Ground-state bootstrap of a soft mode with two components

On the whole of ℝ², with ħ = 1, H = ½(p_x² + p_y²) + V and
  V = 0.5(x² + y²) − 0.25(x² + y²)² + 0.25x²y² + 0.5(x² + y²)³ − (x + y) − 0.25xy.
Bound the ground energy E₀ on both sides.

Bounds, including derived ones, are rounded outwards (lower ones down, upper ones up). Widths, growth factors and percentages come from the printed numbers, and keep two significant digits.

Expanded, V = 0.5x⁶ + 1.5x⁴y² + 1.5x²y⁴ + 0.5y⁶ − 0.25x⁴ − 0.25x²y² − 0.25y⁴ + 0.5x² − 0.25xy + 0.5y² − x − y. The ground state is invariant under (x, y) → (y, x). The partial derivatives of V are
  V_x = 3x⁵ + 6x³y² + 3xy⁴ − x³ − 0.5xy² + x − 0.25y − 1
  V_y = 3x⁴y + 6x²y³ + 3y⁵ − 0.5x²y − y³ − 0.25x + y − 1
Stationarity, ⟨[H, O]⟩ = 0, gives
  O = xp_x: ⟨p_x²⟩ = 3⟨x⁶⟩ + 6⟨x⁴y²⟩ + 3⟨x²y⁴⟩ − ⟨x⁴⟩ − 0.5⟨x²y²⟩ + ⟨x²⟩ − 0.25⟨xy⟩ − ⟨x⟩
  O = p_x: 3⟨x⁵⟩ + 6⟨x³y²⟩ + 3⟨xy⁴⟩ − ⟨x³⟩ − 0.5⟨xy²⟩ + ⟨x⟩ − 0.25⟨y⟩ − 1 = 0
So E₀ = ⟨ε⟩, with ε = 2x⁶ + 6x⁴y² + 6x²y⁴ + 2y⁶ − 0.75x⁴ − 0.75x²y² − 0.75y⁴ + x² − 0.5xy + y² − 1.5x − 1.5y.

Every state has ⟨O†O⟩ ≥ 0, and the ground state also has ⟨O†[H, O]⟩ ≥ 0, as O cannot lower its energy. For O = ∂_x + W, with a polynomial W, these are ⟨P⟩ ≥ 0 and ⟨N⟩ ≥ 0, where
  P = xV_x + W² − W_x, N = ½V_xx − 2WV_x + 0.5|∇W|², and likewise in the other variables.

From below:
  O = ∂_x − 0.55 + 1.4x − 0.12y + 0.12x² + 0.11xy − 0.01y² + 0.47x³ − 0.02x²y + 0.52xy² + 0.14y³: P₁ = 3.2209x⁶ − 0.0188x⁵y + 6.4892x⁴y² + 0.1108x³y³ + 3.2648x²y⁴ + 0.1456xy⁵ + 0.0196y⁶ + 0.1128x⁵ + 0.0986x⁴y + 0.111x³y² + 0.1484x²y³ + 0.0204xy⁴ − 0.0028y⁵ + 0.3304x⁴ − 0.1424x³y + 0.9705x²y² + 0.265xy³ − 0.0335y⁴ − 0.181x³ + 0.3012x²y − 0.6264xy² − 0.1516y³ + 1.418x² − 0.667xy − 0.4946y² − 2.78x + 0.022y − 1.0975
  O = ∂_y − 0.55 − 0.12x + 1.4y − 0.01x² + 0.11xy + 0.12y² + 0.14x³ + 0.52x²y − 0.02xy² + 0.47y³: P₂ = 0.0196x⁶ + 0.1456x⁵y + 3.2648x⁴y² + 0.1108x³y³ + 6.4892x²y⁴ − 0.0188xy⁵ + 3.2209y⁶ − 0.0028x⁵ + 0.0204x⁴y + 0.1484x³y² + 0.111x²y³ + 0.0986xy⁴ + 0.1128y⁵ − 0.0335x⁴ + 0.265x³y + 0.9705x²y² − 0.1424xy³ + 0.3304y⁴ − 0.1516x³ − 0.6264x²y + 0.3012xy² − 0.181y³ − 0.4946x² − 0.667xy + 1.418y² + 0.022x − 2.78y − 1.0975
  ε − 0.5P₁ − 0.5P₂ = 0.37975x⁶ − 0.0634x⁵y + 1.123x⁴y² − 0.1108x³y³ + 1.123x²y⁴ − 0.0634xy⁵ + 0.37975y⁶ − 0.055x⁵ − 0.0595x⁴y − 0.1297x³y² − 0.1297x²y³ − 0.0595xy⁴ − 0.055y⁵ − 0.89845x⁴ − 0.0613x³y − 1.7205x²y² − 0.0613xy³ − 0.89845y⁴ + 0.1663x³ + 0.1626x²y + 0.1626xy² + 0.1663y³ + 0.5383x² + 0.167xy + 0.5383y² − 0.121x − 0.121y + 1.0975
This is 1.083 plus a sum of squares, whose exact Gram matrix has size 9.
Hence E₀ ≥ 1.083.

From above:
  O = ∂_x + 2.9x + 0.1y + 0.1xy − 0.1y²: N₃ = −0.6x⁶y + 0.6x⁵y² − 1.2x⁴y³ + 1.2x³y⁴ − 0.6x²y⁵ + 0.6xy⁶ − 17.4x⁶ − 0.6x⁵y − 34.8x⁴y² − 1.2x³y³ − 17.4x²y⁴ − 0.6xy⁵ + 0.2x⁴y − 0.2x³y² + 0.1x²y³ − 0.1xy⁴ + 13.3x⁴ + 0.2x³y + 11.9x²y² + 0.1xy³ + 1.5y⁴ − 0.2x²y + 0.25xy² − 0.05y³ − 7.295x² + 1.43xy − 0.375y² + 5.81x + 0.47y + 4.71
  O = ∂_y + 0.1x + 2.9y − 0.1x² + 0.1xy: N₄ = 0.6x⁶y − 0.6x⁵y² + 1.2x⁴y³ − 1.2x³y⁴ + 0.6x²y⁵ − 0.6xy⁶ − 0.6x⁵y − 17.4x⁴y² − 1.2x³y³ − 34.8x²y⁴ − 0.6xy⁵ − 17.4y⁶ − 0.1x⁴y + 0.1x³y² − 0.2x²y³ + 0.2xy⁴ + 1.5x⁴ + 0.1x³y + 11.9x²y² + 0.2xy³ + 13.3y⁴ − 0.05x³ + 0.25x²y − 0.2xy² − 0.375x² + 1.43xy − 7.295y² + 0.47x + 5.81y + 4.71
  −ε − 0.2N₃ − 0.2N₄ − 0.1V_x − 0.1V_y = 1.48x⁶ + 0.24x⁵y + 4.44x⁴y² + 0.48x³y³ + 4.44x²y⁴ + 0.24xy⁵ + 1.48y⁶ − 0.3x⁵ − 0.32x⁴y − 0.58x³y² − 0.58x²y³ − 0.32xy⁴ − 0.3y⁵ − 2.21x⁴ − 0.06x³y − 4.01x²y² − 0.06xy³ − 2.21y⁴ + 0.11x³ + 0.04x²y + 0.04xy² + 0.11y³ + 0.534x² − 0.072xy + 0.534y² + 0.169x + 0.169y − 1.684
This is −2 plus a sum of squares, whose exact Gram matrix has size 9.
Hence E₀ ≤ 2.

Give weight 1 to x and y and weight 3 to each momentum. Both conditions, for all O up to a total weight, and stationarity, for products of two such O, form a semidefinite program in the moments. Its least and greatest ⟨H⟩ bound E₀, and its duals are checked exactly. The width between the bounds is relative to the zero-point energy, E₀ − min V ≈ 2.02.

constraints | free moments | lower | upper | width | seconds
⟨V⟩ with position moments only | 15 | −0.8411 | none | — | 0.02
weight 3, without ⟨O†[H, O]⟩ ≥ 0 | 14 | 1.096 | none | — | 0.02
weight 3 (12 operators) | 19 | 1.096 | 1.66 | 0.28 | 0.04
weight 4 (21 operators) | 34 | 1.160 | 1.198 | 0.019 | 0.1
weight 5 (33 operators) | 52 | 1.18185 | 1.1835 | 8.2×10⁻⁴ | 0.3
weight 6 (51 operators) | 70 | 1.182237 | 1.182274 | 1.8×10⁻⁵ | 0.8
weight 7 (75 operators) | 97 | 1.18225126 | 1.18225132 | 3.0×10⁻⁸ | 3

Trial states give E₀ ≤ 1.207 (Hartree product) and E₀ ≤ 1.18225128 (44 oscillator states a variable). The bootstrap's upper bound passes the first at weight 4.

With constraints left out at weight 5, each bound's distance from the opposite end of the best interval, [1.18225126, 1.18225128], grows by the factor in brackets:

restriction | lower | upper
momenta appear in no product | 1.1722 (×25) | 1.60 (×330)
no O above weight 3 mixes variables | 1.161 (×53) | 1.30 (×94)
⟨O†O⟩ only without momenta | 0.78 (×1000) | 1.249 (×53)
⟨O†[H, O]⟩ ≥ 0 only to weight 4, stationarity kept | 1.18126 (×2.5) | 1.1879 (×4.5)
⟨O†O⟩ only to weight 4 | 1.172 (×26) | 1.196 (×11)

The same constraints bound other means. The further columns are uncertified.

mean of | certified at weight 5 | a loose optimum at weight 3, without ⟨O†[H, O]⟩ ≥ 0 | Hartree product state
x | [0.26356, 0.26453] | 0.27 | 0.25
x² | [0.30735, 0.30808] | 0.31 | 0.30
xy | [0.06381, 0.06443] | 0.062 | 0.065
x⁴ | [0.24180, 0.24255] | 0.28 | 0.23
p_x² | [1.1056, 1.1074] | 1.05 | 1.12

O = x − y − 0.06x² + 0.06y² − 0.07x³ + 0.09x²y − 0.09xy² + 0.07y³ has zero mean, ⟨O[H, O]⟩ ≤ 0.8016 and ⟨O²⟩ ≥ 0.395, so E₁ − E₀ ≤ 2.030 (diagonalization gives 2.025). A Gaussian with variances 0.22 and 0.22, centred at (0.24, 0.24), gives E₀ ≤ 1.2714, above the best upper bound by 4.4% of the zero-point energy. The harmonic approximation min V + ½Σω, with min V ≈ −0.8411 and ω ≈ 1.357, 2.551, gives 1.1129, which is provably too low.